Gap of an XYZ ferromagnet at its factorizing field on the pyrochlore lattice

Spins ½ sit on the pyrochlore lattice (each site has 6 neighbours). H sums a term h over the bonds: P + (2/3)Q, where P projects on |↑↑⟩ − 3|↓↓⟩ and Q on the singlet. Bound the least nonzero level Δ in the limit of large tori.

All bounds are rounded outwards (lower ones down, upper ones up). The percentage width comes from the printed bounds.

In Pauli matrices, h = 5/12 − (19/60)XX′ − (1/60)YY′ + (1/12)ZZ′ − (1/5)(Z + Z′). The two uniform products of |↑⟩ ± (√3/3)|↓⟩ have zero energy, and overlap by 1/2 per site.

Upper bounds. Call one ground state's spin 0 and the orthogonal spin 1. Then h gives 01 the energy 19/30 and 11 the energy 2/5, with amplitude −1/30 for 01 ↔ 10 and −√3/5 for 01 ↔ 11. Waves of a few flips become orthogonal to both ground states on large tori. One flip spread evenly over all sites costs 6 × 3/5 = 18/5. The normalized uniform waves of one flip and two on bonds have the matrix [[18/5,−6/5], [−6/5,33/5]], whose lowest level gives Δ ≤ 3.18. Bloch waves of all configurations within 1, 2, 3 moves of one flip (16, 96, 662 per cell, 0.2 s) give 3.18, 3.09, 3.06, and 80.1% of the best one's weight is on single flips. Allowing up to 4 moves gains nothing in the first 3 digits.

Lower bounds come from H² ≥ γH. In H², products of disjoint bonds are ≥ 0, and adjacent ones obey {h,h′} ≥ −c(h + h′), with c set by the worse parity sector of three spins:
on ↑↑↑, ↓↓↑, ↓↑↓, ↑↓↓: h + h′ = [[6,−9,0,−9], [−9,37,−10,0], [0,−10,20,−10], [−9,0,−10,37]]/30, {h,h′} = [[18,−117,180,−117], [−117,540,−370,181], [180,−370,200,−370], [−117,181,−370,540]]/900, c = 0.3433 ≤ 0.344
Also (2/3)h ≤ h² ≤ h. So each bond is left with γ = 2/3 − 10 × 0.344 ≈ −2.8, which proves nothing.

Knabe's argument squares the star of bonds at each site, which counts each adjacent pair once and each h² twice. The star of 6 has gap ≥ 0.527. Then each bond is left with γ = 0.527 + 0.527 − 1, and Δ ≥ 0.054.
The triangles of bonds have gap 11/10. Square each instead, correct the count of h², and pay c for the adjacent pairs left over. Then each bond is left with γ = 2 × 1.1 − 1 − 6 × 0.344 ≈ −0.86, which proves nothing.

A semidefinite program instead splits H² − γH, sharing out its nearby products and each P and Q among clusters so that every cluster's operator is ≥ 0:
clusters added | shapes so far | unknown weights | Δ ≥ | seconds
three connected sites | 2 | 4 | fails (≈ −0.62) | 0.02
a site with its neighbours and all their mutual bonds | 3 | 15 | 0.771 | 0.3
loops of 3 and 6 sites | 4 | 20 | 0.805 | 0.4
all connected sets of 4 | 8 | 46 | 0.805 | 0.4
all connected sets of 5 | 18 | 164 | 1.13 | 0.9
two loops with a common bond, up to 7 sites | 19 | 190 | 1.56 | 1
Without the products of disjoint bonds, the last row would give 0.581.

So 1.56 ≤ Δ ≤ 3.06, a width of 49% of the upper bound.